Building Bazley's bound for ¹A′, ³A′ and ³A″ in HeH₃³⁺ (cis chain, R = 1.5 bohr)

Two electrons move in the continuum around fixed nuclei: H(1), He, H(2) and H(3) form a chain with bonds R, bond angles of 120° and a dihedral angle of 0°, where R = 1.5. In atomic units Ĥ = h₁ + h₂ + 1/r₁₂, with h = −∇²/2 − 1/r_H(1) − 2/r_He − 1/r_H(2) − 1/r_H(3). Energies omit the nuclear repulsion, 1/1.5 + 2·2/1.5 + 1/2.598 + 2/2.598 + 1/3 ≈ 4.821. The point group is Cs, with H(1) at (1.56, 0, 0), He at (0.26, 0.75, 0), H(2) at (−1.04, 0, 0) and H(3) at (−1.04, −1.50, 0). In each of the sectors ¹A′ (totally symmetric), ³A′ and ³A″ (transforming like z), the levels are E₀ ≤ E₁ ≤ …, with each multiplet counted once. Which configurations carry the lower bound on E₀?

Bounds are rounded outwards (lower ones down, upper ones up). Gaps and percentages come from the printed numbers.

The states of h below −0.751 are counted by the eigenvalues above 1 of its Birman–Schwinger kernel. Expanding that in 1540 Sturmians, with a bound on the rest, shows that eigenvalue number 22 is at most 0.98, so there are only 21: 15×a′ + 6×a″. Gaussian orbitals |i⟩ approximate those, and 2×a″ + 4×a′ more, marked °, allow for correlation. Bounds on their residuals prove h ≥ Σ eᵢ|i⟩⟨i| − 0.751(1 − P), where P projects on all 27. These are the main ones used below, with their radius about the centre of charge, their mean inverse distance from each kind of centre (which shows where they sit) and their e:

orbital | √⟨r²⟩ | ⟨1/r_H(1)⟩ | ⟨1/r_He⟩ | ⟨1/r_H(2)⟩ | ⟨1/r_H(3)⟩ | e
1a′ | 1.09 | 0.69 | 1.95 | 0.73 | 0.41 | −3.773
2a′ | 1.58 | 0.47 | 0.71 | 1.15 | 0.84 | −2.536
3a′ | 1.76 | 1.07 | 0.76 | 0.51 | 0.45 | −2.210
1a″ | 1.87 | 0.50 | 0.67 | 0.56 | 0.41 | −1.824
4a′ | 2.2 | 0.53 | 0.62 | 0.71 | 0.74 | −1.669
5a′ | 2.3 | 0.48 | 0.62 | 0.52 | 0.55 | −1.611
6a′ | 2.5 | 0.47 | 0.50 | 0.51 | 0.44 | −1.374
2a″ | 2.6 | 0.41 | 0.45 | 0.47 | 0.45 | −1.256
7a′ | 2.9 | 0.43 | 0.46 | 0.44 | 0.37 | −1.197
3a″ | 2.8 | 0.41 | 0.43 | 0.40 | 0.35 | −1.152
4a″ | 3.8 | 0.31 | 0.37 | 0.33 | 0.27 | −0.973
8a″° | 2.9 | 0.44 | 0.82 | 0.55 | 0.36 | −0.456
17a′° | 3.0 | 0.50 | 1.11 | 0.53 | 0.38 | −0.346

Without repulsion a configuration has its bare energy, the sum of its e. A state with an electron outside P is only known to lie above −3.773 − 0.751 = −4.524, a ceiling on every bound from these orbitals. Bazley's projection restores part of the repulsion: by Cauchy–Schwarz, 1/r₁₂ is at least the operator that is (Q r₁₂ Q)⁻¹ on a set Q of configurations and 0 elsewhere, so that replacement lowers every level. A bound is set either by an eigenvalue of the matrix inside Q or by something left outside. Q starts from the lowest configuration. Each later step adds the lowest one outside if that holds the bound down, and otherwise the one that gains most at that step. The first few give a certificate: with their bare energies D on a diagonal and a rounded matrix M ≥ Q r₁₂ Q, completing squares in D + M⁻¹ − x leaves as many negative ones as there are eigenvalues below x. That is done with the exact M⁻¹ and shown rounded, without terms under 0.0005, and rounding M and x can leave it a little below the table's row for the same configurations. The conclusions use each table's last row, and not these short certificates.

¹A′ has 19·20/2 (a′⊗a′) + 8·9/2 (a″⊗a″) = 226 configurations. From above, 256 correlated Gaussians give −6.4573, which leaves 1.0887 to recover from bare (1a′)².

added to Q | its bare energy | bound set by | E₀ ≥ | recovered
(1a′)² | −3.773 − 3.773 = −7.546 | Q's matrix | −6.649 | 82.4%
1a′ 3a′ | −3.773 − 2.210 = −5.983 | Q's matrix | −6.639 | 83.3%
1a′ 4a′ | −3.773 − 1.669 = −5.442 | Q's matrix | −6.630 | 84.1%
1a′ 2a′ | −3.773 − 2.536 = −6.309 | Q's matrix | −6.622 | 84.9%
1a′ 5a′ | −3.773 − 1.611 = −5.384 | Q's matrix | −6.616 | 85.4%
1a′ 17a′° | −3.773 − 0.346 = −4.119 | Q's matrix | −6.610 | 86.0%
(2a′)² | −2.536 − 2.536 = −5.072 | Q's matrix | −6.606 | 86.3%
all 226 |  | Q's matrix | −6.542 | 92.2%

For the first three, with x = −6.632:

rows of M | rows of M⁻¹, to four decimals | diagonal of D + M⁻¹ − x
1.116  −0.199  −0.180 | 0.9283  0.1116  0.0766 | 0.0143
−0.199  1.737  −0.119 | 0.1116  0.5911  0.0384 | 1.2401
−0.180  −0.119  2.354 | 0.0766  0.0384  0.4326 | 1.6226

The quadratic form is about 1.623(v₃ + 0.047v₁ + 0.024v₂)² + 1.239(v₂ + 0.089v₁)² + 0.0010v₁². Outside Q nothing is below 1a′ 2a′ at −6.309, so E₀ ≥ −6.632, against the table's −6.630.

³A′ has 19·18/2 (a′⊗a′) + 8·7/2 (a″⊗a″) = 199 configurations. From above, 256 correlated Gaussians give −5.7668, which leaves 0.5422 to recover from bare 1a′ 2a′.

added to Q | its bare energy | bound set by | E₀ ≥ | recovered
1a′ 2a′ | −3.773 − 2.536 = −6.309 | 1a′ 3a′ | −5.983 | 60.1%
1a′ 3a′ | −3.773 − 2.210 = −5.983 | Q's matrix | −5.827 | 88.9%
2a′ 5a′ | −2.536 − 1.611 = −4.147 | Q's matrix | −5.819 | 90.4%
1a′ 5a′ | −3.773 − 1.611 = −5.384 | Q's matrix | −5.815 | 91.1%
1a′ 4a′ | −3.773 − 1.669 = −5.442 | Q's matrix | −5.813 | 91.5%
1a′ 7a′ | −3.773 − 1.197 = −4.970 | Q's matrix | −5.811 | 91.8%
2a′ 17a′° | −2.536 − 0.346 = −2.882 | Q's matrix | −5.809 | 92.2%
all 199 |  | Q's matrix | −5.793 | 95.2%

For the first three, with x = −5.82:

rows of M | rows of M⁻¹, to four decimals | diagonal of D + M⁻¹ − x
2.074  −0.081  −0.341 | 0.4927  0.0191  0.0596 | 0.0037
−0.081  1.979  0.036 | 0.0191  0.5062  −0.0042 | 0.3432
−0.341  0.036  2.809 | 0.0596  −0.0042  0.3633 | 2.0363

The quadratic form is about 2.036(v₃ + 0.029v₁ − 0.002v₂)² + 0.343(v₂ + 0.056v₁)² + 0.0009v₁². Outside Q nothing is below 1a′ 4a′ at −5.442, so E₀ ≥ −5.82, against the table's −5.819.

³A″ has 19·8 (a′⊗a″) = 152 configurations. From above, 256 correlated Gaussians give −5.0455, which leaves 0.5515 to recover from bare 1a′ 1a″.

added to Q | its bare energy | bound set by | E₀ ≥ | recovered
1a′ 1a″ | −3.773 − 1.824 = −5.597 | Q's matrix | −5.104 | 89.4%
1a′ 4a″ | −3.773 − 0.973 = −4.746 | Q's matrix | −5.096 | 90.8%
1a′ 8a″° | −3.773 − 0.456 = −4.229 | Q's matrix | −5.090 | 91.9%
1a″ 5a′ | −1.824 − 1.611 = −3.435 | Q's matrix | −5.088 | 92.3%
2a′ 2a″ | −2.536 − 1.256 = −3.792 | Q's matrix | −5.086 | 92.7%
1a″ 6a′ | −1.824 − 1.374 = −3.198 | Q's matrix | −5.084 | 93.0%
3a′ 3a″ | −2.210 − 1.152 = −3.362 | Q's matrix | −5.083 | 93.2%
all 152 |  | Q's matrix | −5.067 | 96.1%

For the first three, with x = −5.094:

rows of M | rows of M⁻¹, to four decimals | diagonal of D + M⁻¹ − x
2.04  −0.45  −0.23 | 0.5179  0.0851  0.0796 | 0.0149
−0.45  3.62  −0.94 | 0.0851  0.3201  0.1282 | 0.6681
−0.23  −0.94  2.50 | 0.0796  0.1282  0.4555 | 1.3205

The quadratic form is about 1.321(v₃ + 0.060v₁ + 0.097v₂)² + 0.656(v₂ + 0.118v₁)² + 0.0010v₁². Outside Q nothing is below 1a′ 2a″ at −5.029, so E₀ ≥ −5.094, against the table's −5.090.

Taking out of the full Q every configuration with an orbital of one symmetry lowers the bounds by:

orbitals | ¹A′ | ³A′ | ³A″
a′ | 1.004 (to bare (1a′)²) | 0.516 (to bare 1a′ 2a′) | 0.530 (to bare 1a′ 1a″)
a″ | 0.011 | 0.002 | 0.530 (to bare 1a′ 1a″)

The full bounds took 26 s. In the vector that attains each (uncertified), the slack comes from the projected repulsion and from replacing h by e. Those two parts reach from the unrounded bound up to that vector's own true energy, and so need not add up to the gap to the Gaussians' upper bound. That gap is also given relative to the ionization energy (the ion's ground energy, from a separate trial function, less this level's upper bound: −3.762 + 6.457 = 2.695 for ¹A′, −3.762 + 5.766 = 2.004 for ³A′, −3.762 + 5.045 = 1.283 for ³A″).

sector | leading weights | true − projected repulsion | ⟨h₁ + h₂⟩ − bare | gap
¹A′ | (1a′)² 0.952, 1a′ 2a′ 0.022, 1a′ 3a′ 0.0099 | 1.0031 − 0.9217 = 0.0814 | 0.0214 | 0.0847 (3.1%)
³A′ | 1a′ 2a′ 0.980, 1a′ 5a′ 0.0057, 1a′ 4a′ 0.0050 | 0.5091 − 0.4968 = 0.0123 | 0.0164 | 0.0262 (1.3%)
³A″ | 1a′ 1a″ 0.963, 1a′ 4a″ 0.016, 1a′ 2a″ 0.0099 | 0.5086 − 0.4979 = 0.0107 | 0.0139 | 0.0215 (1.7%)